Certifying the spin gap of a C₁₀H₈ dianion with one triangle and one pentagon in the Hubbard model

The neutral parent is C₁₀H₈, with the SMILES [CH2]C(=C)C1=C([CH2])C2=CC2=C1. Its 10 carbons, numbered in that order, have one π orbital each, and the 11 bonds are 1–2–3, 4–5–6, 7–8–9–10, 2–4, 4–10, 5–7 and 7–9. The Hamiltonian is H = −t Σ hᵢⱼ + U Σ nᵢ↑nᵢ↓, where hᵢⱼ = Σσ (c†ᵢσ cⱼσ + h.c.) hops along a bond. Here t = 1 and U = 1.5, so energies are in units of t.

For 12 π electrons in this finite lattice model, E(S) is the lowest energy with total spin S. Which spin lies lowest, and by how much?

Bounds are rounded outwards (lower ones down, upper ones up). Gaps and percentages come from the rounded numbers.

The Hückel levels are −2.545, −1.813, −1.161, −0.783, 0, 0.232, 0.793, 1.394, 1.709 and 2.174, so 12 free electrons close a shell below a gap of 0.561. Atom by atom, the frontier orbitals are (0.19, −0.04, 0.19, −0.37, −0.16, 0.70, −0.29, −0.08, 0.31, 0.29) at 0.232 and (0.21, −0.17, 0.21, −0.29, 0.22, −0.28, 0.39, −0.68, 0.15, 0.17) at 0.793. The table has the first four of the five possible spins.

S | multiplets | free electrons | E(S) ≤ (Lanczos vector)
0 | 13,860 | −12.14 | −6.814
1 | 20,790 | −11.58 | −6.632
2 | 8,250 | −10.19 | −5.754
3 | 1,155 | −7.69 | −3.846

The trial states suggest Δ = E(1) − E(0) ≈ 0.182, but a positive lower bound on Δ needs a lower bound on E(1) above −6.814. We minimize ⟨H⟩ over moments for which ⟨A†B⟩ is a positive semidefinite matrix, and verify the dual solution in interval arithmetic. The sector enters as ⟨A†Z⟩ = 0 for Z = Σnᵢ − 12 and the total Sᶻ − S and S⁺, which annihilate a multiplet's top state. Moments are averaged over the symmetry (1↔3). Rung 0 draws A and B from 1, cᵢσ, nᵢ, nᵢ↑nᵢ↓, cᵢ↑cᵢ↓ and the spins Sᵢ, and each later rung adds a family, all together with adjoints, spin-rotated images and i ↔ j.

rung | added | moments | seconds | E(0) ≥ | E(1) ≥ | Δ ≥ | Δ ≤
0 | – | 276 and 505 | 0.5 | −8.976 | −8.573 | −1.759 | 2.344
1 | nᵢ↓cᵢ↑ on the 10 atoms | 386 and 725 | 0.7 | −7.196 | −6.898 | −0.084 | 0.564
2 | Sᶻᵢcⱼ↑ + S⁻ᵢcⱼ↓ on the 11 bonds | 832 and 1663 | 3.7 | −6.938 | −6.736 | 0.078 | 0.306
3 | Sᶻᵢcₖ↑ + S⁻ᵢcₖ↓ on the 14 pairs i, k two bonds apart | 1764 and 3783 | 34 | −6.879 | −6.695 | 0.119 | 0.247

Rung 2 is the first to prove Δ > 0, and the last bracket is 70% as wide as the expected gap. For the other spins, rung 1 without the condition on S⁺ gives E(S) ≥ −5.989 for all S ≥ 2. So the ground state is a singlet, and these bounds put every other spin at least 0.119 higher. The differences of each rung's two lower bounds, 0.298, 0.202 and 0.184 from rung 1 on, are only estimates. At rung 2, a rotation-invariant mixture with only ⟨S²⟩ ≥ 2 has 832 moments and gives E(1) ≥ −6.939, a loss of 0.203. Keeping Sᶻ = 1 but dropping the condition on S⁺ gives −6.736, with no loss at these digits.

Some uncertified moments at rung 3, beside the symmetry-averaged trial states', are:

moment | S = 0, optimum | S = 0, trial | S = 1, optimum | S = 1, trial
⟨Sᶻ₁⟩ | 0.000 | 0.000 | 0.053 | 0.027
⟨Sᶻ₂⟩ | 0.000 | 0.000 | 0.000 | −0.004
⟨Sᶻ₄⟩ | 0.000 | 0.000 | 0.105 | 0.119
⟨Sᶻ₅⟩ | 0.000 | 0.000 | −0.003 | −0.011
⟨Sᶻ₆⟩ | 0.000 | 0.000 | 0.305 | 0.339
⟨Sᶻ₇⟩ | 0.000 | 0.000 | 0.112 | 0.116
⟨Sᶻ₈⟩ | 0.000 | 0.000 | 0.297 | 0.313
⟨Sᶻ₉⟩ | 0.000 | 0.000 | 0.056 | 0.060
⟨h₁₂⟩ | 1.235 | 1.243 | 1.226 | 1.246
⟨h₂₄⟩ | 0.788 | 0.772 | 0.781 | 0.754
⟨h₄₅⟩ | 0.980 | 1.009 | 0.920 | 0.928
⟨h₄,₁₀⟩ | 1.035 | 1.007 | 1.143 | 1.162
⟨h₅₆⟩ | 1.197 | 1.188 | 1.104 | 1.085
⟨h₅₇⟩ | 1.000 | 0.983 | 1.097 | 1.117
⟨h₇₈⟩ | 1.358 | 1.449 | 0.737 | 0.703
⟨h₇₉⟩ | 0.544 | 0.508 | 0.923 | 0.958
electrons per orbital at 0.000 | 1.966 | 1.971 | 1.881 | 1.963
electrons per orbital at 0.232 | 1.782 | 1.897 | 1.091 | 1.012
electrons per orbital at 0.793 | 0.218 | 0.112 | 0.950 | 0.973
electrons per orbital at 1.394 | 0.053 | 0.049 | 0.104 | 0.090

For other values of U the first rungs give these lower bounds on Δ.

U | E(0) ≤ | E(1) ≤ | difference | rung 1 | rung 2
1 | −8.505 | −8.206 | 0.299 | 0.171 | 0.248
2 | −5.212 | −5.127 | 0.085 | −0.333 | −0.082
4 | 0.394 | 0.337 | −0.057 | −1.080 | −0.458
8 | 9.702 | 9.729 | 0.027 | −1.679 | −0.609
16 | 26.584 | 26.605 | 0.021 | −2.096 | −0.732